The head of the 3 ← 0 band of ⁷²Ge³²S⁺

For the ²Σ⁺ state of ⁷²Ge³²S⁺, with electron spin ignored, let ρ = r/(2.02 Å) > 0 be the scaled bond length and z = 1 − 1/ρ. At rotational quantum number J, in cm⁻¹,

H_J = 0.1867(−d²/dρ² + J(J + 1)/ρ²) + V, V = 391900z² − 569000z³ − 353000z⁴ + 216000z⁵ + 20000000z⁶.

The constant B = 0.1867 belongs to the reduced mass 22.133 u. V was fitted to CCSD(T)/def2-TZVPP energies from 1.84 to 2.32 Å (rms error 2 cm⁻¹ about its unrounded minimum) and made to keep a single well outside that range; the rounded numbers define H_J.

Its eigenvalues are E(v, J), v = 0, 1, …. The R branch has lines R(J) = E(3, J + 1) − E(0, J). Find a J at which they stop rising and turn back, and prove it. All claims are about this model, not about experiment.

Bounds, including derived ones, are rounded outwards (lower ones down, upper ones up). Widths come from the rounded bounds, not all of which are printed.

An uncertified grid solution has rotational constants B₀ = 0.186225 and B₃ = 0.183361. With m = J + 1 the lines are then near 1595.30 + 0.369586m − 0.002864m², highest at J ≈ 63.52. The centrifugal term −4Dm³, with D = 0.1867²/391900 = 8.89×10⁻⁸, moves this to 62.8, and the grid's own lines peak at J = 63. A proof needs opposite signs for

R(63) − R(62) = E(3, 64) − E(3, 63) − E(0, 63) + E(0, 62),
R(64) − R(63) = E(3, 65) − E(3, 64) − E(0, 64) + E(0, 63).

Upper bounds alone decide neither. Sharp lower bounds up to v = 3 need a rough one on v = 4. Sturm's theorem gives V ≥ 303000(z − 0.002)² − 6 on z < 1. This Kratzer potential has the exact levels 303000·0.998²·(1 − g/n²) − 6, with g = 303000/0.1867 = 1622924.48 and n = v + ½ + √(g + (J + ½)²). Hence E(4, 62) ≥ 2831.8 (n = 1279.972747), E(4, 63) ≥ 2854.8 (n = 1280.022139), E(4, 64) ≥ 2878.3 (n = 1280.072314) and E(4, 65) ≥ 2902.1 (n = 1280.123270).

At J = 64, the 4 functions ρ^(1428.2 + k) exp(−1417ρ), k = 0, 1, 2, 3, have Ritz values θ = 1043.0375, 1575.5916, 2103.6596, 2627.4079, rounded up. The residuals (H − θᵢ)φᵢ of the Ritz vectors have the Gram matrix

G ≈ [9.04358, −53.8002, 2.72279, 7.44098; −53.8002, 327.288, −85.7511, 19.0405; 2.72279, −85.7511, 822.817, −208.351; 7.44098, 19.0405, −208.351, 1597.79].

The distances to 2878.3 are d = 1835.26, 1302.71, 774.640, 250.892. Lehmann's lower bounds are the eigenvalues of the matrix form of Temple's formula,

θᵢδᵢⱼ − Gᵢⱼ/√(dᵢdⱼ) ≈ [1043.0325, 0.0348, −0.0023, −0.0110; 0.0348, 1575.3403, 0.0854, −0.0333; −0.0023, 0.0854, 2102.5973, 0.4726; −0.0110, −0.0333, 0.4726, 2621.0394],

namely E(0, 64) ≥ 1043.0324, E(1, 64) ≥ 1575.3402, E(2, 64) ≥ 2102.5969 and E(3, 64) ≥ 2621.0398.

The table's first two rows take their upper bounds from ρ^1428.2 to ρ^1431.2, times exp(−1417ρ), and each later row adds one power at either end. Widths of enclosures are relative to 2B = 0.3734, the spacing of lines near the band's origin. Bounds that are not printed are kept to 7 decimals. Lehmann's times leave out optimizing the Kratzer potential and the exponents.

lower bounds | width of E(0, 64) | width of E(3, 64) | R(63) − R(62) | R(64) − R(63) | time
Kratzer | 11100% | 58000% | [−259, 259] | [−258, 259] | 300 ms
Lehmann, 4 functions | 1.4% | 1710% | [−7, 7] | [−7, 7] | 30 ms
Lehmann, 6 functions | 0.0067% | 1670% | [−7, 7] | [−7, 7] | 30 ms
Lehmann, 8 functions | 2.7×10⁻⁵% | 3.7% | [−0.014, 0.015] | [−0.020, 0.009] | 30 ms
Lehmann, 10 functions | 2.7×10⁻⁵% | 0.073% | [0.00001, 0.00055] | [−0.00594, −0.00536] | 40 ms
Lehmann, 12 functions | 2.7×10⁻⁵% | 0.0036% | [0.000273, 0.000302] | [−0.005652, −0.005624] | 50 ms
Lehmann, 14 functions | 2.7×10⁻⁵% | 2.7×10⁻⁵% | [0.0002873, 0.0002877] | [−0.0056382, −0.0056378] | 60 ms

Both signs are first decided with 10 functions. The last row gives

J | E(0, J) | E(3, J + 1) | R(J)
62 | [995.9149797, 995.9149798] | [2603.0234829, 2603.0234830] | [1607.1085031, 1607.1085033]
63 | [1019.2900199, 1019.2900200] | [2626.3988106, 2626.3988107] | [1607.1087906, 1607.1087908]
64 | [1043.0331843, 1043.0331844] | [2650.1363370, 2650.1363371] | [1607.1031526, 1607.1031528]

So the R branch of ⁷²Ge³²S⁺ turns back at J = 63, about 11.8 cm⁻¹ above the band's origin. The rigid estimate 63.52 is 1 line too late, and the corrected one, 62.8, names the right line.

Gaps and ratios use the printed bounds unless stated. Intermediate decimals and uncertified values are each rounded from full precision.